Squares of differential operators for a quartic dispersion

(a) On the line, with p = −i d/dx, let H = p⁴ + 3px²p + 4p² + x⁴ − (1/2)x². Enclose E₀, the infimum of ⟨H⟩.
(b) As in (a), with H = p⁴ + 3px²p + 4p² + 2x⁴ − (1/2)x².
(c) As in (a), with H = p⁴ + 3px²p + 4p² + 4x⁴ − (1/2)x².

Bounds are rounded outwards (lower ones down, upper ones up). Gaps and percentages come from the rounded numbers as printed.

(a) H is real, so take ψ real. Products are reduced by parts: ∫fψψ′ = −½∫f′ψ², ∫fψ′ψ″ = −½∫f′ψ′² and ∫fψψ″ = ∫(½f″ψ² − fψ′²).

The squares
  ‖ψ″ − x²ψ + ψ‖² = ⟨p⁴ + 2px²p − 2p² + x⁴ − 2x² − 1⟩
  ‖xψ′‖² = ⟨px²p⟩
  6‖ψ′ + (1/2)xψ‖² = ⟨6p² + (3/2)x² − 3⟩
add up to ⟨H − 4⟩, so E₀ ≥ 4.

Mixing xψ′ into the squares does better:
  ‖ψ″ + x²ψ + (11/5)xψ′ + (4/5)ψ‖² = ⟨p⁴ + (71/25)px²p − (19/5)p² + x⁴ − 5x² + 22/25⟩
  (4/25)‖xψ′ + (1/4)ψ‖² = ⟨(4/25)px²p − 3/100⟩
  (39/5)‖ψ′ + (59/78)xψ‖² = ⟨(39/5)p² + (3481/780)x² − 59/10⟩
  (29/780)‖xψ‖² = ⟨(29/780)x²⟩
These add up to ⟨H − 101/20⟩, so E₀ ≥ 101/20 = 5.05.

The state e^(−3x²/8) has ⟨p⁴⟩ = 27/64, ⟨px²p⟩ = 3/4, ⟨p²⟩ = 3/8, ⟨x⁴⟩ = 4/3 and ⟨x²⟩ = 2/3, so E₀ ≤ 27/64 + 9/4 + 3/2 + 4/3 − 1/3 = 331/64 < 5.172.

So 5.050 ≤ E₀ ≤ 5.172, a gap of 3.3% of the height above the least value of H's Weyl symbol (3.73). Numerically (uncertified) E₀ ≈ 5.1656. On the same scale the lower bounds 4.000 and 5.050 miss it by 31% and 3.1%, and the upper by 0.17%.

(b) The squares
  ‖ψ″ − (7/5)x²ψ + (7/5)ψ‖² = ⟨p⁴ + (14/5)px²p − (14/5)p² + (49/25)x⁴ − (98/25)x² − 21/25⟩
  (1/25)‖x²ψ − ψ‖² = ⟨(1/25)x⁴ − (2/25)x² + 1/25⟩
  (1/5)‖xψ′‖² = ⟨(1/5)px²p⟩
  (34/5)‖ψ′ + (12/17)xψ‖² = ⟨(34/5)p² + (288/85)x² − 24/5⟩
  (19/170)‖xψ‖² = ⟨(19/170)x²⟩
add up to ⟨H − 28/5⟩, so E₀ ≥ 28/5 = 5.6.

Mixing xψ′ into the squares does better:
  ‖ψ″ + (7/5)x²ψ + (12/5)xψ′ + ψ‖² = ⟨p⁴ + (74/25)px²p − (22/5)p² + (49/25)x⁴ − (182/25)x² + 7/5⟩
  (1/25)‖x²ψ + xψ′‖² = ⟨(1/25)px²p + (1/25)x⁴ − (3/25)x²⟩
  (42/5)‖ψ′ + (19/21)xψ‖² = ⟨(42/5)p² + (722/105)x² − 38/5⟩
  (1/42)‖xψ‖² = ⟨(1/42)x²⟩
These add up to ⟨H − 31/5⟩, so E₀ ≥ 31/5 = 6.2.

The state e^(−x²/2) has ⟨p⁴⟩ = 3/4, ⟨px²p⟩ = 3/4, ⟨p²⟩ = 1/2, ⟨x⁴⟩ = 3/4 and ⟨x²⟩ = 1/2, so E₀ ≤ 3/4 + 9/4 + 2 + 3/2 − 1/4 = 25/4 = 6.25.

So 6.200 ≤ E₀ ≤ 6.250, a gap of 1.1% of the height above the least value of H's Weyl symbol (4.76). Numerically (uncertified) E₀ ≈ 6.2238. On the same scale the lower bounds 5.600 and 6.200 miss it by 13% and 0.50%, and the upper by 0.55%.

(c) The squares
  ‖ψ″ − (3/2)x²ψ + (4/3)ψ‖² = ⟨p⁴ + 3px²p − (8/3)p² + (9/4)x⁴ − 4x² − 11/9⟩
  (7/4)‖x²ψ − (4/7)ψ‖² = ⟨(7/4)x⁴ − 2x² + 4/7⟩
  (20/3)‖ψ′ + (9/10)xψ‖² = ⟨(20/3)p² + (27/5)x² − 6⟩
  (1/10)‖xψ‖² = ⟨(1/10)x²⟩
add up to ⟨H − 419/63⟩, so E₀ ≥ 419/63 > 6.650.

Mixing xψ′ into the squares does better:
  ‖ψ″ + 2x²ψ + (66/25)xψ′ + ψ‖² = ⟨p⁴ + (1856/625)px²p − (116/25)p² + 4x⁴ − (296/25)x² + 59/25⟩
  (19/625)‖xψ′ + (50/19)ψ‖² = ⟨(19/625)px²p + 62/475⟩
  (216/25)‖ψ′ + (247/216)xψ‖² = ⟨(216/25)p² + (61009/5400)x² − 247/25⟩
  (227/5400)‖xψ‖² = ⟨(227/5400)x²⟩
These add up to ⟨H − 702/95⟩, so E₀ ≥ 702/95 > 7.389.

The state e^(−5x²/8) has ⟨p⁴⟩ = 75/64, ⟨px²p⟩ = 3/4, ⟨p²⟩ = 5/8, ⟨x⁴⟩ = 12/25 and ⟨x²⟩ = 2/5, so E₀ ≤ 75/64 + 9/4 + 5/2 + 48/25 − 1/5 = 12227/1600 < 7.642.

So 7.389 ≤ E₀ ≤ 7.642, a gap of 4.2% of the height above the least value of H's Weyl symbol (6.09). Numerically (uncertified) E₀ ≈ 7.5771. On the same scale the lower bounds 6.650 and 7.389 miss it by 15% and 3.1%, and the upper by 1.1%.